Order of two Bloch levels at k = (1/2, 1/2, 0) in a body-centred tetragonal lattice with space group I4₁

A particle in the infinite continuum has H = −∇² + V, with

V = 0.4 C₁ − 0.1 C₂
C₁ = sin x sin y
C₂ = cos(2x + y) cos z + cos(x − 2y) sin z

The coordinates are the phases bᵢ·r of the conventional cell's reciprocal basis, so ∇² = ∂x² + ∂y² + 1.5∂z², with energies in units of ħ²b₁²/2m. Reciprocal vectors G = (h, j, l) have integer entries with h + j + l even, and |G|² = h² + j² + 1.5l².

At Bloch vector k = (1/2, 1/2, 0), sector A is even under (x, y, z) → (−x, −y, z). Sector B is odd under (−x, −y, z). Bound their lowest levels, E_A and E_B, and Δ = E_B − E_A.

Bounds and percentage ranges are rounded outwards (lower limits down, upper ones up). Percentages and bounds on Δ come from the printed numbers.

Term by term V ≥ −(0.4×1 + 0.1×2) = −0.6, and subdividing the cell proves V ≥ v = −0.453.

Sector A has symmetrized waves of kinetic energy 0.5, 2, 2, …, of which 14 are needed.

function | kinetic energy t | mean square
f₁ = cos(x/2 + y/2) | 0.5 | 1/2
f₂ = cos(3x/2 − y/2) | 2.5 | 1/2
f₃ = cos(x/2 − 3y/2) | 2.5 | 1/2
f₄ = cos(3x/2 + y/2) cos z | 4 | 1/4
f₅ = cos(x/2 + 3y/2) cos z | 4 | 1/4
f₆ = cos(x/2 + 3y/2) sin z | 4 | 1/4
f₇ = cos(3x/2 + 3y/2) | 4.5 | 1/2
f₈ = cos(3x/2 − 3y/2) sin z | 6 | 1/4
f₉ = cos(5x/2 + y/2) | 6.5 | 1/2
f₁₀ = cos(x/2 − 5y/2) sin z | 8 | 1/4
f₁₁ = cos(5x/2 − 3y/2) | 8.5 | 1/2
f₁₂ = cos(5x/2 + 3y/2) cos z | 10 | 1/4
f₁₃ = cos(7x/2 + y/2) cos z | 14 | 1/4
f₁₄ = cos(5x/2 − 5y/2) sin z | 14 | 1/4

C₁f₁ = −(1/4) f₁ + (1/4) f₂ + (1/4) f₃ − (1/4) f₇
C₂f₁ = (1/2) f₄ + (1/2) f₈ + (1/2) f₁₀ + (1/2) f₁₂
Vf₁ = −0.1 f₁ + 0.1 f₂ + 0.1 f₃ − 0.05 f₄ − 0.1 f₇ − 0.05 f₈ − 0.05 f₁₀ − 0.05 f₁₂
C₁f₂ = (1/4) f₁ − (1/4) f₃ − (1/4) f₉ + (1/4) f₁₁
C₂f₂ = (1/2) f₅ + (1/2) f₆ + (1/2) f₁₃ + (1/2) f₁₄
Vf₂ = 0.1 f₁ − 0.1 f₃ − 0.05 f₅ − 0.05 f₆ − 0.1 f₉ + 0.1 f₁₁ − 0.05 f₁₃ − 0.05 f₁₄

So f₁ has energy θ = 0.5 − 0.1 = 0.4, and squared couplings (after normalization) w₂ = 0.1² = 0.01, w₃ = 0.1² = 0.01, w₄ = 0.05²/2 = 0.00125, w₇ = 0.1² = 0.01, w₈ = 0.05²/2 = 0.00125, w₁₀ = 0.05²/2 = 0.00125 and w₁₂ = 0.05²/2 = 0.00125. Orthogonal to f₁ and f₂, H ≥ t + v ≥ 2 − 0.453 = 1.547. So E = 0.3849 is a lower bound if the Schur complement of H − E on f₁ and f₂ is nonnegative. Each other function lowers that by at most the product of its couplings over t + v − E, which leaves 1/2 × [[a, b], [b, c]], with
a = 0.0151 − 0.01/1.6621 − 0.00125/3.1621 − 0.01/3.6621 − 0.00125/5.1621 − 0.00125/7.1621 − 0.00125/9.1621 ≥ 0.0054
c = 2.1151 − 0.01/1.6621 − 0.0025/3.1621 − 0.01/5.6621 − 0.01/7.6621 − 0.0025/13.1621 ≥ 2.10503
|b| = |0.1 + 0.01/1.6621| ≤ 0.10602
As a > 0 and ac ≥ b², E_A ≥ 0.3849. From above, f₁ + u f₂ has energy (0.4 + 0.2 u + 2.5 u²)/(1 + u²), and u = −0.048 gives E_A ≤ 0.3953.

Sector B starts at t = 0.5, 2, 2, …, of which 14 are needed.

function | t | mean square
g₁ = sin(x/2 + y/2) | 0.5 | 1/2
g₂ = sin(3x/2 − y/2) | 2.5 | 1/2
g₃ = sin(x/2 − 3y/2) | 2.5 | 1/2
g₄ = sin(3x/2 + y/2) cos z | 4 | 1/4
g₅ = sin(x/2 + 3y/2) sin z | 4 | 1/4
g₆ = sin(x/2 + 3y/2) cos z | 4 | 1/4
g₇ = sin(3x/2 + 3y/2) | 4.5 | 1/2
g₈ = sin(3x/2 − 3y/2) sin z | 6 | 1/4
g₉ = sin(5x/2 + y/2) | 6.5 | 1/2
g₁₀ = sin(x/2 − 5y/2) sin z | 8 | 1/4
g₁₁ = sin(5x/2 − 3y/2) | 8.5 | 1/2
g₁₂ = sin(5x/2 + 3y/2) cos z | 10 | 1/4
g₁₃ = sin(7x/2 + y/2) cos z | 14 | 1/4
g₁₄ = sin(5x/2 − 5y/2) sin z | 14 | 1/4

C₁g₁ = (1/4) g₁ + (1/4) g₂ − (1/4) g₃ − (1/4) g₇
C₂g₁ = −(1/2) g₄ + (1/2) g₈ − (1/2) g₁₀ + (1/2) g₁₂
Vg₁ = 0.1 g₁ + 0.1 g₂ − 0.1 g₃ + 0.05 g₄ − 0.1 g₇ − 0.05 g₈ + 0.05 g₁₀ − 0.05 g₁₂
C₁g₂ = (1/4) g₁ − (1/4) g₃ − (1/4) g₉ + (1/4) g₁₁
C₂g₂ = (1/2) g₅ − (1/2) g₆ + (1/2) g₁₃ + (1/2) g₁₄
Vg₂ = 0.1 g₁ − 0.1 g₃ − 0.05 g₅ + 0.05 g₆ − 0.1 g₉ + 0.1 g₁₁ − 0.05 g₁₃ − 0.05 g₁₄

Here θ = 0.5 + 0.1 = 0.6, and w₂ = 0.1² = 0.01, w₃ = 0.1² = 0.01, w₄ = 0.05²/2 = 0.00125, w₇ = 0.1² = 0.01, w₈ = 0.05²/2 = 0.00125, w₁₀ = 0.05²/2 = 0.00125 and w₁₂ = 0.05²/2 = 0.00125. Keeping g₁ and g₂, with E = 0.5847 below 2 − 0.453:
a = 0.0153 − 0.01/1.4623 − 0.00125/2.9623 − 0.01/3.4623 − 0.00125/4.9623 − 0.00125/6.9623 − 0.00125/8.9623 ≥ 0.00458
c = 1.9153 − 0.01/1.4623 − 0.0025/2.9623 − 0.01/5.4623 − 0.01/7.4623 − 0.0025/12.9623 ≥ 1.90425
|b| = |0.1 − 0.01/1.4623| ≤ 0.09317
As a > 0 and ac ≥ b², E_B ≥ 0.5847. From above, g₁ + u g₂ has energy (0.6 + 0.2 u + 2.5 u²)/(1 + u²), and u = −0.052 gives E_B ≤ 0.5948.

So far 0.1894 ≤ Δ ≤ 0.2099, which already puts A lower. Now let P project on a sector's n functions of least kinetic energy, listed above or not. Ritz's upper bound ignores the rest. Schur's lower bound keeps the couplings to them, but lowers V to −0.453 among them. Aronszajn's lowers W = V + 0.453 ≥ 0 to WP(PWP)⁻¹PW, and also bounds the second level, which Temple's inequality needs.

sector | n | Ritz (upper) | Schur | Aronszajn | Temple | (upper − best lower)/splitting | time
A | 1 | 0.400 | 0.384 | 0.384 | 0.369 | 8.0% | 8 ms
A | 3 | 0.400 | 0.384 | 0.384 | 0.378 | 8.0% | 9 ms
A | 9 | 0.3897 | 0.3864 | 0.3864 | 0.3815 | 1.7% | 9 ms
A | 20 | 0.38687 | 0.38671 | 0.38671 | 0.38604 | 0.080% | 15 ms
A | 47 | 0.38672264 | 0.38672218 | 0.38672218 | 0.38671844 | 0.00023% | 23 ms
B | 1 | 0.600 | 0.582 | 0.582 | 0.563 | 9.0% | 4 ms
B | 3 | 0.600 | 0.582 | 0.583 | 0.572 | 8.5% | 7 ms
B | 9 | 0.5897 | 0.5862 | 0.5862 | 0.5790 | 1.8% | 10 ms
B | 20 | 0.58672 | 0.58657 | 0.58658 | 0.58575 | 0.070% | 7 ms
B | 47 | 0.58658665 | 0.58658618 | 0.58658618 | 0.58658103 | 0.00024% | 12 ms

Hence 0.19986354 ≤ Δ ≤ 0.19986447, and A is lower. Among all the levels at this k (uncertified), E_A is band 1 and E_B is band 2.

First-order perturbation theory gives Δ = 0.2. Second order gives 0.4 − 0.02/2 − 0.00125/3.5 − 0.01/4 − 0.00125/5.5 − 0.00125/7.5 − 0.00125/9.5 ≈ 0.3866173 for A, which is provably too low, by 0.052% to 0.053% of |Δ|. For B it gives 0.6 − 0.02/2 − 0.00125/3.5 − 0.01/4 − 0.00125/5.5 − 0.00125/7.5 − 0.00125/9.5 ≈ 0.5866173, which is provably too high, by 0.015% to 0.016% of |Δ|.

Against E_B ≈ 0.586586, at n = 9 the Ritz value, 0.589679, is 0.003093 too high and the Schur bound, 0.586220, is 0.000366 too low. The omitted part of the state has mean kinetic energy 4.8 and mean potential −0.01 (uncertified), where the bound assumes −0.453. Giving every omitted function the least of their kinetic energies, 4.5, makes the Schur bound 0.585704, which multiplies its error by 2.4. Using the floor −0.6 instead makes the Schur bound 0.586078, which multiplies its error by 1.4.